Contact forces on a line: energy bounds for AABB and AAABB with masses 3 : 2

Particles on a continuous line, at zero total momentum, have H = Σpᵢ²/2mᵢ − Σgᵢⱼ δ(xᵢ − xⱼ), with ħ = 1, masses m_A = 3 and m_B = 2, and couplings g_AA = −1, g_AB = 3 and g_BB = 2. Like particles are bosons. Bound the bottom E of the spectrum of AABB and AAABB, and test its stability.

Bounds given as decimals are rounded outwards (lower ones down, upper ones up), and decimal values of ε down. Percentages come from the printed numbers.

Pairs. If the kinetic energy is shared out as Σaᵢⱼpᵢⱼ², with pᵢⱼ conjugate to xᵢ − xⱼ, each attractive pair contributes at least −g²/4a. With μ the reduced mass, the naive a = 1/[2μ(N − 1)], for N particles, drops the pairs' overall motion, and Hall and Post's a = (mᵢ + mⱼ)/(2μΣm) does not. Their optimized version also mixes spectators' momenta into each pᵢⱼ (particles are numbered alphabetically). Percentages are gaps to the best upper bound, relative to its size.
For AABB, the attractive pairs AB and BB get a = (5/36, 1/6) and E ≥ 4 × (−81/5) − 6 = −354/5 (131%), or a = (5/24, 1/5) and E ≥ 4 × (−54/5) − 5 = −241/5 (57%). With p₁₃ = (p₁ − p₃)/2 − (3/49)p₂ + (5/98)p₄ and p₃₄ = (p₃ − p₄)/2, the shares can be a = (0.26434, 0.17895), rounded down, and E ≥ −39.64 (29%).
For AAABB, the attractive pairs AB and BB get a = (5/48, 1/8) and E ≥ 6 × (−108/5) − 8 = −688/5 (226%), or a = (25/156, 2/13) and E ≥ 6 × (−351/25) − 13/2 = −4537/50 (115%). With p₁₄ = (p₁ − p₄)/2 − (1/11)(p₂ + p₃) and p₄₅ = (p₄ − p₅)/2, the shares can be a = (0.23736, 0.14395), rounded down, and E ≥ −63.83 (51%).

Orderings. Cut space into the orderings of the particles, and split each contact's g into shares y and y′ for the two orderings that meet there. In one ordering, give the particles numbers u that step up by y from left to right. Completing the squares |∂ᵢΨ + 2mᵢuᵢΨ|², with Σmu shifted to 0, absorbs those shares and leaves the energy ε = −2[Σmu² − (Σmu)²/Σm], so E ≥ min ε. One choice is y = g/2. Another is Barta's, 2mᵢuᵢ = −∂ᵢ ln ψ for ψ = exp(−Σκᵢⱼ|xᵢ − xⱼ|) with κ = μg, and then ε is ψ's local energy. Mirror images are counted together.
For AABB, κ = −3/2 (AA), 18/5 (AB) and 2 (BB).
ordering | ε for y = g/2 | 2mu from ψ | its ε
AABB | −349/20 | −57/10, −87/10, 26/5, 46/5 | −919/20
ABAB | −279/5 | −57/10, −2, −3/2, 46/5 | −559/20
ABBA | −50 | −57/10, −2, 2, 57/10 | −12.83
BAAB | −53/4 | −46/5, 3/2, −3/2, 46/5 | −43.07
Halving is limited by ABAB, where u = (0, 3/2, 3, 9/2) and E ≥ −2[72 − 21²/10] = −279/5 (82%). Barta's choice is limited by AABB, and gives E ≥ −919/20 (50%).
For AAABB, κ = −3/2 (AA), 18/5 (AB) and 2 (BB).
ordering | ε for y = g/2 | 2mu from ψ | its ε
AAABB | −227/13 | −21/5, −36/5, −51/5, 44/5, 64/5 | −2231/25
AABAB | −879/13 | −21/5, −36/5, 8/5, −3, 64/5 | −1367/25
AABBA | −785/13 | −21/5, −36/5, 8/5, 28/5, 21/5 | −23
ABAAB | −626/13 | −21/5, −28/5, 0, −3, 64/5 | −1331/25
ABABA | −126 | −21/5, −28/5, 0, 28/5, 21/5 | −539/25
BAAAB | −11 | −64/5, 3, 0, −3, 64/5 | −2123/25
Halving is limited by ABABA, where u = (0, 3/2, 3, 9/2, 6) and E ≥ −2[180 − 39²/13] = −126 (199%). Barta's choice is limited by AAABB, and gives E ≥ −2231/25 (112%).

Best shares. Maximizing min ε, with y + y′ ≥ g at each contact, is a convex problem, whose solution is rounded here. The last column compares its multipliers with the orderings' probabilities in the best one-term trial state, each rounded so that they add up to 1. For AABB:
ordering | y | ε | probability
AABB | −0.5, 2.2, 1 | −31.57 | 0.306 / 0.258
ABAB | 0.79, 0.8, 1.93 | −31.37 | 0.351 / 0.368
ABBA | 1.07, 1, 1.07 | −31.58 | 0.163 / 0.220
BAAB | 2.21, −0.5, 2.21 | −31.49 | 0.180 / 0.154
So E ≥ −31.58, and with six decimals in y, E ≥ −31.49 (2.8%, 0.06 s).
For AAABB:
ordering | y | ε | probability
AAABB | −0.5, −0.5, 2.7, 1 | −45.38 | 0.176 / 0.115
AABAB | −0.5, 1.38, 0.3, 2.38 | −45.31 | 0.204 / 0.182
AABBA | −0.5, 1.71, 1, 0.62 | −45.53 | 0.210 / 0.287
ABAAB | 0.2, 1.62, −0.5, 2.66 | −45.22 | 0.207 / 0.198
ABABA | 0.34, 1.29, 1.29, 0.34 | −45.20 | 0.111 / 0.155
BAAAB | 2.8, −0.5, −0.5, 2.8 | −45.32 | 0.092 / 0.063
So E ≥ −45.53, and with six decimals in y, E ≥ −45.34 (7.5%, 0.03 s).

Upper bounds. The state exp(−Σ c × gap between neighbours) is continuous if each rate c depends only on the two groups that the gap separates, and an ordering then has weight Π1/c, as does its mirror image.
For AABB, ψ has c = 57/10 (A|ABB), 46/5 (B|AAB), 72/5 (AA|BB) and 77/10 (AB|AB), and the weighted mean of its unrounded ε gives E ≤ −28.74. Rates (7.2, 8.6, 13, 9.1) give −30.25, and a sum of six such terms gives −30.63 (1.9 s).
For AAABB, ψ has c = 21/5 (A|AABB), 64/5 (B|AAAB), 57/5 (AA|ABB), 49/5 (AB|AAB) and 108/5 (BB|AAA), and the weighted mean of its ε gives E ≤ −36.91. Rates (7, 11, 13, 12, 19) give −41.79, and a sum of six such terms gives −42.19 (1.1 s).

Result. The same method bounds the fragments, whose energies are the break-up thresholds. For AABB, −31.49 ≤ E ≤ −30.63. The thresholds obey E(ABB) ≥ −16.57, E(AB) + E(AB) ≥ −10.80, E(AAB) ≥ −10.59 and E(BB) + E(AA) ≥ −2.00, so AABB is stable by at least 14. For AAABB, −45.34 ≤ E ≤ −42.19. The thresholds obey E(AABB) ≥ −31.49, E(ABB) + E(AA) ≥ −16.57, E(AAB) + E(AB) ≥ −15.99 and E(AAAB) ≥ −15.19, and the rest are no lower than the last, so AAABB is stable by at least 10.